Proving the ground-state spin of a complete bipartite graph of 3 and 4 sites as a site energy varies

The seven sites have one orbital each, and the 12 bonds are 3–4, 1–4, 1–5, 1–6, 1–7, 2–4, 2–5, 2–6, 2–7, 3–5, 3–6 and 3–7. The Hamiltonian is H = −t Σ hᵢⱼ + U Σ nᵢ↑nᵢ↓, where hᵢⱼ = Σσ (c†ᵢσ cⱼσ + h.c.) hops along a bond. Here t = 1 and U = 6, so energies are in units of t.

Let H(λ) be this Hamiltonian with the energy of sites 4, 5 and 6 raised by λ. E(S) is the finite model's lowest energy with five electrons and total spin S. Which spin is lowest at each point of 4 ≤ λ ≤ 6?

Lower bounds are rounded down, intervals where the spin is proved are rounded inwards, and those that contain a crossing outwards. Percentages come from the printed intervals.

Values on a grid prove nothing in between, but each E is a minimum of functions linear in λ, and so is concave. It therefore lies above the chord through any two lower bounds, between their points, and below the straight line ⟨H(λ)⟩ of any one trial state, whose slope is that state's occupation of the shifted sites. The lower bounds below come from verified Cholesky factorizations (the numbers of multiplets are 490 for S = 1/2 and 224 for S = 3/2; 0.4 s in all), and the lines from the lowest state at each point, rounded upwards.

λ | E(1/2) ≥ | line above E(1/2) | E(3/2) ≥ | line above E(3/2) | other spins ≥
4 | −0.5508 | −3.9927 + 0.8606λ | −0.4069 | −3.6441 + 0.8094λ | 2.2710
5.5 | 0.6327 | −3.3091 + 0.7168λ | 0.6635 | −2.7471 + 0.6202λ | 4.1064
5.8 | 0.8434 | −3.1441 + 0.6876λ | 0.8442 | −2.545 + 0.5844λ | 4.4605
6 | 0.9789 | −3.0292 + 0.6681λ | 0.9587 | −2.4076 + 0.5611λ | 4.6946

The lines above E(1/2) from λ = 4 and 5.5 meet at λ ≈ 4.7538, at a height of 0.0984. The nearest rival chord, under E(3/2), is at 0.1310 there and clears both ends too, so S = 1/2 on that whole interval. Between λ = 5.5 and 5.8, the chord under E(3/2) minus the line −3.3091 + 0.7168λ above E(1/2) goes from 0.0302 to −0.00414, which gives S = 1/2 from 5.5 up to 5.763. Between λ = 6 and 5.8, the chord under E(1/2) minus the line −2.4076 + 0.5611λ above E(3/2) goes from 0.0199 to −0.00338, which gives S = 3/2 from 6 down to 5.830. The points were chosen one at a time, each near the middle of a long stretch that was still open. Using every interval's chords and the lines from its two ends, they decide this much:

point added | proved | share of the range left open
4 and 6 | S = 1/2 on (4, 4.8); S = 3/2 on (5.91, 6) | 56%
5.5 | S = 1/2 on (4, 5.73); S = 3/2 on (5.85, 6) | 6.0%
5.8 | S = 1/2 on (4, 5.801); S = 3/2 on (5.813, 6) | 0.60%

The doublet and the quartet cross somewhere in 5.801 ≤ λ ≤ 5.813. At λ = 5.8 their lines' slopes are 0.6876 and 0.5844, so raising λ favours the quartet.